Stark shift of 2-chlorobenzonitrile at 15 kV/cm

Treat 2-chlorobenzonitrile (SMILES N#Cc1ccccc1Cl) as a rigid rotor with principal axes a, b and c, ignoring nuclear spin. Its calculated dipole (B3LYP/def2-SVPD) is 5.04 D along the a axis and 1.55 D along the b axis. With no angular momentum about the field, a state is a function of the field's direction n = (x, y, z) in the frame (a, b, c). In GHz, with its rounded rotational constants, a coupling of 0.5034 per D·kV/cm and L = −i n×∇ on the unit sphere,

H = 1.94 L_x² + 1.38 L_y² + 0.806 L_z² − 38.1x − 11.7y.

Bound its lowest eigenvalue E, and how well 15 kV/cm orients the dipole. All claims are about this model, not about experiment.

Bounds, including derived ones and any figure marked "at least", are rounded outwards (lower ones down, upper ones up), and the field term's minimum is rounded down. Gaps and percentages come from the printed bounds.

The field term alone gives E ≥ −39.8560. To use the kinetic energy, take Barta's bound E ≥ min Hψ/ψ with ψ = exp(k·n). The linear part of this local energy is (2.186k_x − 38.1)x + (2.746k_y − 11.7)y, when k_z = 0, and the rest is −1.94(n×k)_x² − 1.38(n×k)_y² − 0.806(n×k)_z². Cancelling the linear part, with k ≈ (17.4, 4.26, 0), proves E ≥ −455, worse than before. The better choice k = (3.4, 1, 0) has

Hψ/ψ ≈ −30.668x − 8.954y − 0.806x² + 5.481xy − 9.317y² − 17.893z².

Add 17.9(x² + y² + z² − 1), which is zero, and complete the squares:

17.09(x + 0.1603y − 0.897)² + 8.143(y − 0.2479)² + 0.0072z² − 32.155.

Done in exact fractions, this gives E ≥ −32.16.

From above, k = (4, 1.2, 0) has |⟨n⟩| = coth 2|k| − 1/(2|k|) = 0.8802718, with |k| = 4.176123, and energy (0.8802718/4.176123)(1.093·4² + 1.373·1.2² − 38.1·4 − 11.7·1.2). Hence E ≤ −30.980.

For a convergent ladder, keep the spherical harmonics up to J, and within the rest replace the field term by its minimum, about −39.8560. That lowers H and leaves only shell J + 1 coupled; higher shells lie above 0.806(J + 2)(J + 3) − 39.8560. At J = 0 the coupled levels solve E = −38.1²/[3(−37.67 − E)] − 11.7²/[3(−37.11 − E)], the rest of shell 1 lies at −36.54, and the bound is the least of all these.

J | lower | Ritz (upper) | gap/|E| | time
0 | −49 | 0 | 158% | 4 ms
1 | −46 | −21 | 81% | 4 ms
2 | −40 | −28 | 39% | 6 ms
3 | −34.2 | −30.4 | 12% | 6 ms
4 | −31.32 | −30.94 | 1.2% | 6 ms
5 | −31.057 | −31.030 | 0.087% | 7 ms
6 | −31.0421 | −31.0404 | 0.0055% | 9 ms
7 | −31.041278 | −31.041205 | 0.00024% | 10 ms
8 | −31.041250 | −31.041246 | 1.3×10⁻⁵% | 20 ms

So the exponentials miss E by 3.6% from below and 0.20% from above, and the ladder passes them at J = 4 and J = 5. Second-order perturbation theory, −(38.1²/2.186 + 11.7²/2.746)/3 = −238, is too low by at least 200. Harmonic libration about the field, with quanta 8.015 and 10.67, gives half their sum less 39.8560, or −30.51, too high by at least 0.53. Taken alone, the dipole along a gives [−29.572, −29.571] and the dipole along b gives [−6.7845, −6.7844]; their sum is too low by at least 5.3.

E is concave in the field, and its slope against the relative field is −√(38.1² + 11.7²)⟨cos⟩, for the angle between dipole and field. At 14.85 and 15.15 kV/cm it is at least −30.68962 and −31.39312, against at most −31.04124 midway. So (−30.68962 + 31.04124)/0.01 ≤ √(38.1² + 11.7²)⟨cos⟩ ≤ (−31.04124 + 31.39312)/0.01, and for 2-chlorobenzonitrile ⟨cos⟩ lies in [0.88222, 0.88288]. The last Ritz state has ⟨n⟩ = (0.847, 0.247, 0), uncertified, for a dipole along (0.956, 0.294, 0). The next eigenvalue of this H, 2.186 above E without a field, lies in [−22.11224, −22.11216] by the last row's matrices, which is 8.92900 to 8.92909 above it.

Gaps and ratios use the printed bounds unless stated. Intermediate decimals and uncertified values are each rounded from full precision. The comparisons with E use the table's best bounds, which are tighter than the worked exponentials'.